Hydrogen in a spherical cavity with a screening cloud: Temple and Lehmann bounds

In atomic units, H = −½∇² − 1/r + 0.375 − 0.0078125r² acts in the 3D continuum region r < 4, with ψ = 0 at r = 4. The terms after the first two are the potential of a uniform cloud of charge −1 that fills the ball. Enclose E, the second level with ℓ = 3. Levels are counted within that sector.

Bounds, including intermediate ones, are rounded outwards (lower ones down, upper ones up). Gaps and percentages come from the printed numbers.

If E < ρ ≤ E₃, the third level, then (H − E)(H − ρ) ≥ 0. That gives Temple's E ≥ ⟨H⟩ − variance/(ρ − ⟨H⟩) whenever ⟨H⟩ < ρ. The terms 0.375 − 0.0078125r² are at least 0.25. Removing the wall at r = 4 lowers every level, to the Coulomb level n = 3 + 3 = 6, so E₃ ≥ −1²/(2·6²) + 0.25 ≥ 0.2361. A share 0.073 of the kinetic energy holds −1/r above its level n = 4, −0.03125/0.073. The other 0.927 sees the empty cavity, whose third level exceeds 5.863, so E₃ ≥ 0.927·5.863 − 0.03125/0.073 + 0.25 ≥ 5.256. The tangent 1/r ≤ (27/32)/r² + 8/27 turns the empty cavity's Bessel order 7/2 into 13/4. That function's third positive zero exceeds 13.357, so E₃ ≥ 13.357²/32 − 8/27 + 0.25 ≥ 5.528. Rounding down, take ρ = 5.5.

Put r = 4x and write the radial function as r³ f(x). On 0 < x < 1,
  Hf = [−x f″ − 8f′ − (8 − 12x + 4x³)f]/(32x).
The measure is x⁸ dx, and f needs f(1) = 0. The first three basis functions are
  f₁ = 1 − x,  Hf₁ = 5/8 − (3/8)x − (1/8)x² + (1/8)x³
  f₂ = x − x²,  Hf₂ = −(1/4)/x + 5/16 + (5/8)x − (3/8)x² − (1/8)x³ + (1/8)x⁴
  f₃ = x² − x³,  Hf₃ = −9/16 + (11/16)x + (5/8)x² − (3/8)x³ − (1/8)x⁴ + (1/8)x⁵
i, j | ⟨fᵢ, fⱼ⟩ | ⟨fᵢ, Hfⱼ⟩ | ⟨Hfᵢ, Hfⱼ⟩
1, 1 | 1/495 | 349/102960 | 12599/1441440
1, 2 | 1/660 | 131/48048 | 394223/46126080
2, 2 | 1/858 | 3319/1441440 | 3476069/392071680
1, 3 | 1/858 | 269/120120 | 1098589/130690560
2, 3 | 1/1092 | 3779/1921920 | 112967/12446720
3, 3 | 1/1365 | 28307/16336320 | ≈0.00956231618

The 2×2 secular equation 61152ε² − 353584ε + 385867 = 0 has roots 1.4600 and 4.3222 (rounded up), so E ≤ 4.3222. Lehmann's vector, which maximizes the Temple bound, is near
  f = 3f₁ − 2f₂ = 3 − 5x + 2x²,
  Hf = (1/2)/x + 5/4 − (19/8)x + (3/8)x² + (5/8)x³ − (1/4)x⁴,
with ⟨H⟩ = 1009/672 ≈ 1.501488 and variance 0.227087. Subtracting 0.227087/3.99851 ≈ 0.056793 gives E ≥ 1.4446.
The 3×3 secular equation ε³ − 13.3912ε² + 45.7014ε − 41.2816 ≈ 0 has roots 1.4593, 3.2636 and 8.6685 (rounded up), so E ≤ 3.2636. Lehmann's vector is near
  f = 19f₁ − 45f₂ + 25f₃ = 19 − 64x + 70x² − 25x³,
  Hf = (45/4)/x − 65/4 − (289/16)x + (241/8)x² − (11/8)x³ − (35/4)x⁴ + (25/8)x⁵,
with ⟨H⟩ = 256807/78064 ≈ 3.28970 and variance 0.2007. Subtracting 0.2007/2.210 ≈ 0.09081 gives E ≥ 3.1988.

More polynomials close the gap, which is given relative to Δ = E₃ − E ≈ 2.41:
functions | Ritz upper | Temple with Ritz's vector | Lehmann lower | gap/Δ | seconds
2 | 4.4 | −9.8 | 1.4 | 1.2 | 0.003
3 | 3.264 | 3.003 | 3.200 | 0.027 | 0.003
4 | 3.259 | 3.148 | 3.224 | 0.015 | 0.005
5 | 3.2480 | 3.2389 | 3.2465 | 6.2e-4 | 0.006
7 | 3.247673 | 3.247606 | 3.247656 | 7.1e-6 | 0.009
9 | 3.247671810 | 3.247671638 | 3.247671765 | 1.9e-8 | 0.01

The lower bound that each floor gives, with three functions (the last is min Hψ/ψ for a polynomial with two nodes):
floor | ρ | Lehmann
free atom | 0.2361 | no bound
shared kinetic energy | 5.256 | 3.1893
inverse-square tangent | 5.528 | 3.2011
local energy | 5.66 | 3.2058
At ρ = 5.5, raising the lower bound from 3.200 to 3.247671765 closes 74% of the 3-function gap.

Local-energy bounds on the lowest level at four values of ℓ:
ℓ | lower | upper
0 | −0.1264 | −0.1263
1 | 0.4775 | 0.4776
2 | 0.9443 | 0.9444
3 | 1.4588 | 1.4589
So E lies above the lowest levels of ℓ = 0, 1, 2 and 3.